A four-state model of the double occupancy of C5 in triplet m-xylylene, bounded by hand

m-Xylylene, C₈H₈, is the planar ring C(CH₂)–CH–C(CH₂)–CH–CH–CH, numbered 1 to 6 in that order, with C7 on C1 and C8 on C3. The ring atoms lie on a circle in the yz plane, with z pointing from its centre to C2 and numbers increasing from +z towards +y, and outside bonds are radial (120° angles within substituents). Its bonds, and their symmetric copies, are C1–C2 = 1.42, C3–C4 = 1.43, C4–C5 = 1.39, C1–C7 = 1.41 and C–H = 1.09 Å. Take the Coulomb Hamiltonian Ĥ of 8 π electrons (48 more are frozen) in 8 orbitals: π₁² π₂² π₃² π₄¹ π₅¹ of Hartree–Fock (ROHF) in cc-pVDZ, and the 3 virtual π combinations closest to the STO-3G space. A is the double occupancy of C5, n↑n↓ in its atomic π orbital. Atomic orbitals are the valence STO-3G functions, projected on the active orbitals and Löwdin-orthogonalized.

Keep only the ROHF determinant Φ and the normalized parts π₂ → π₇ of ĤΦ, π₃ → π₆ of AΦ and π₃² → π₆² of ĤΦ. In that order, rounding defines a finite model. With rows separated by semicolons, the energy above Φ's, in 0.01 Eh, is
H = [0, 6, 0, 7; 6, 45, 0, 0; 0, 0, 44, 1; 7, 0, 1, 75],
and A = 0.2413 + 0.01B, with
B = [0, 0, 25, 13; 0, 0, 0, 0; 25, 0, 14, 26; 13, 0, 26, 2].
Enclose ⟨B⟩ in the lowest eigenvector ψ of H, whose eigenvalue is E₀. Bounds are rounded outwards.

The bounds on s² and 2sΔ, and the second proof's energy U, are rounded up before they are used. Widths and the percentage come from the printed numbers.

Without its first row and column, H has Gershgorin discs that start at 45, 44 − 1 = 43 and 75 − 1 = 74. By interlacing, its second eigenvalue is at least β = 43. The discs of B give −38 ≤ B ≤ 65. A trial vector with mean energy U and variance σ² is within an angle of ψ whose sine s obeys s² ≤ σ²/(σ² + (β − U)²). If B has mean b and variance Δ² in it, splitting ψ along and across it gives b − 2sΔ − s²(b + 38) ≤ ⟨B⟩ ≤ b + 2sΔ + s²(65 − b).

Φ itself has U = b = 0, σ² = 6² + 7² = 85 and Δ² = 25² + 13² = 794. So s² ≤ 85/(85 + 43²) ≈ 0.0440, 2sΔ ≤ 11.9, and ⟨B⟩ lies in [−14, 15].

First-order perturbation theory gives (1, −6/45, 0/44, −7/75), and 20 times that rounds to v = (20, −3, 0, −2). Then v·v = 413, Hv = (−32, −15, −2, −10) and Bv = (−26, 0, 448, 256), so U = −575/413 ≈ −1.39225, σ² = 1353/413 − U² ≈ 1.3377, b = −1032/413 ≈ −2.499 and Δ² = 266916/413 − b² ≈ 640.0. So s² ≤ 1.3377/(1.3377 + 44.392²) ≈ 0.000679, 2sΔ ≤ 1.32, and ⟨B⟩ lies in [−3.9, −1.1].

Correcting each entry but the first by its residual over H_ii − U gives (20, −3 + 19.2/46.4, 2/45.4, −2 + 12.8/76.4), and 5 times that rounds to v = (100, −13, 0, −9). Then v·v = 10250, Hv = (−141, 15, −9, 25) and Bv = (−117, 0, 2266, 1282), so U = −14520/10250 ≈ −1.4165854, σ² = 20812/10250 − U² ≈ 0.023725, b = −23238/10250 ≈ −2.267 and Δ² = 6791969/10250 − b² ≈ 657.5. So s² ≤ 0.023725/(0.023725 + 44.417²) ≈ 1.21×10⁻⁵, 2sΔ ≤ 0.179, and ⟨B⟩ lies in [−2.45, −2.08].

A second proof needs no gap. If H + λB − L is positive, its mean in ψ gives λ⟨B⟩ ≥ L − E₀ ≥ L − U, with U = −1.41658 from the last v. Each L is just under the lowest eigenvalue of H + λB, found numerically, at the best of 12 round λ of each sign. For λ = 0.005 and L = −1.4284 that matrix is [1.4284, 6, 0.125, 7.065; 6, 46.4284, 0, 0; 0.125, 0, 45.4984, 1.13; 7.065, 0, 1.13, 76.4384]. Eliminating from the last row up, exactly but shown rounded, leaves [0.775401, 6, 0.020557; 6, 46.4284, 0; 0.020557, 0, 45.481695], then [0.775391, 6; 6, 46.4284], and finally 0.775391 − 6²/46.4284 ≈ 4×10⁻⁶. All pivots are positive, so ⟨B⟩ ≥ (−1.4284 + 1.41658)/0.005 = −2.364.

For λ = −0.005 and L = −1.40622 that matrix is [1.40622, 6, −0.125, 6.935; 6, 46.40622, 0, 0; −0.125, 0, 45.33622, 0.87; 6.935, 0, 0.87, 76.39622]. Eliminating from the last row up, exactly but shown rounded, leaves [0.776683, 6, −0.203976; 6, 46.40622, 0; −0.203976, 0, 45.326312], then [0.775765, 6; 6, 46.40622], and finally 0.775765 − 6²/46.40622 ≈ 7×10⁻⁶. All pivots are positive, so ⟨B⟩ ≤ (−1.40622 + 1.41658)/(−0.005) = −2.072.

The second proof's interval is 1.3 times narrower than the first proof's best. Together they put ⟨B⟩ in [−2.364, −2.08], and this model's ⟨A⟩ in [0.21766, 0.2205]. Diagonalization (uncertified) gives E₀ = −1.41698, a second eigenvalue of 44.0 against β = 43, and ⟨B⟩ = −2.219, of whose size the width is 13%. With all ³B₂ states of these orbitals, ⟨A⟩ would be 0.177; the bounds cover neither the truncation nor the rounding.